Charge transfer with four strictly correlated electrons on 11 sites of a square lattice

A finite lattice model has four electrons, at most one per site. The sites are A (1,0), B (2,0), C (3,0), D (0,1), E (1,1), F (2,1), G (3,1), H (4,1), J (1,2), K (2,2), L (3,2):

    A B C
  D E F G H
    J K L

The softened Coulomb pair energy 500/√(r² + 9) is rounded to w = 158, 151, 139, 134, 121, 118, 115, 100 at squared distances r² = 1, 2, 4, 5, 8, 9, 10, 16. For 0 ≤ x ≤ 0.7 the mean occupations are ρ = A 0.6, B 0.4, C 0.2, D x, E 0.4, F 0.7 − x, G 0.2, H 0.3, J 0.2, K 0.6, L 0.4. A plan is a mixture of configurations (lists of occupied sites) with these means, and V(x) is the least mean repulsion of any plan.

The pair energies are
    B   C   D   E   F   G   H   J   K   L
A 158 139 151 158 151 134 115 139 134 121
B     158 134 151 158 151 134 134 139 134
C         115 134 151 158 151 121 134 139
D             158 139 118 100 151 134 115
E                 158 139 118 158 151 134
F                     158 139 151 158 151
G                         158 134 151 158
H                             115 134 151
J                                 158 139
K                                     158

Lower bounds. For a potential u on the sites, let c be the least of repulsion minus summed u over the 330 configurations. Averaging over a plan gives V(x) ≥ c + Σ u_i ρ_i(x), a line of slope u_D − u_F. Each u below is optimal at the stated x, and a configuration that attains c is in brackets.
1. At x = 0, u = (42, 59, 34, 8, 63, 84, 55, 0, 42, 63, 38) has c = 844 − 202 = 642 (ABKL) and Σuρ = 212 − 76x, so V ≥ 854 − 76x.
2. At x = 0.7, u = (63.5, 68.5, 37.5, 42, 84, 89, 54, 0, 61.5, 68.5, 37.5) has c = 825 − 231 = 594 (ABJL) and Σuρ = 248.1 − 47x, so V ≥ 842.1 − 47x.
3. Lines 1 and 2 cross at x ≈ 0.41, where u = (56, 61, 34, 34, 79, 88, 57, 0, 60, 69, 42) has c = 825 − 219 = 606 (ABJL) and Σuρ = 239.6 − 54x, so V ≥ 845.6 − 54x.
4. Lines 1 and 3 cross at x ≈ 0.38, where u = (46, 61, 34, 14, 69, 88, 57, 0, 50, 69, 42) has c = 825 − 199 = 626 (ABJL) and Σuρ = 227.6 − 74x, so V ≥ 853.6 − 74x.

Upper bounds. At both ends, and wherever the highest line changes, a plan attains it:
x = 0: 0.2 AFHK + 0.2 BEFL + 0.1 ABKL + 0.1 ACJL + 0.1 AFGK + 0.1 AFHJ + 0.1 BEGK + 0.1 CEFK costs 0.2·831 + 0.2·886 + 0.1·844 + 0.1·798 + 0.1·886 + 0.1·810 + 0.1·882 + 0.1·886 = 854.
Lines 1 and 4, x = 0.4/2 = 0.2: 0.2 AEHK + 0.1 ABKL + 0.1 ACJL + 0.1 AFGK + 0.1 AFHJ + 0.1 BDFL + 0.1 BDGK + 0.1 BEFL + 0.1 CEFK costs 0.2·810 + 0.1·844 + 0.1·798 + 0.1·886 + 0.1·810 + 0.1·831 + 0.1·827 + 0.1·886 + 0.1·886 = 838.8.
Lines 4 and 3, x = 8/20 = 0.4: 0.3 AEHK + 0.2 BDFL + 0.1 ABJL + 0.1 ACJL + 0.1 AEGK + 0.1 BDGK + 0.1 CDFK costs 0.3·810 + 0.2·831 + 0.1·825 + 0.1·798 + 0.1·867 + 0.1·827 + 0.1·831 = 824.
Lines 3 and 2, x = 3.5/7 = 0.5: 0.3 AEHK + 0.2 ABJL + 0.1 ADGK + 0.1 BDFL + 0.1 BDGK + 0.1 CDEL + 0.1 CDFK costs 0.3·810 + 0.2·825 + 0.1·822 + 0.1·831 + 0.1·827 + 0.1·795 + 0.1·831 = 818.6.
x = 0.7: 0.2 ABJL + 0.2 ADHK + 0.1 ADGK + 0.1 AEHK + 0.1 BDEL + 0.1 BDGK + 0.1 CDEK + 0.1 CDEL costs 0.2·825 + 0.2·768 + 0.1·822 + 0.1·810 + 0.1·826 + 0.1·827 + 0.1·826 + 0.1·795 = 809.2.
Mixing neighbouring plans attains it in between, so V is exact throughout. Its greatest sag below its end-to-end chord is 4.4, and relative to that the largest gap was 14% with 2 lines and 8.3% with 3.

At a kink two potentials are optimal, so their difference stops a combination of counts n from fluctuating:
x | slope | in every optimal plan
0.2 | −76 → −74 | 2n(J) + n(DEK) − n(BG) − 2n(CH) = 0
0.4 | −74 → −54 | 2n(D) + n(AEJ) = 2
0.5 | −54 → −47 | n(D) − 5n(E) − 8n(C) − 12n(J) − 13n(F) − 15n(H) − 16n(K) − 21n(G) − 24n(L) = −36, and also n(DHJ) = 1
For any bias b between −74 and −54, V(x) − bx is least at x = 0.4.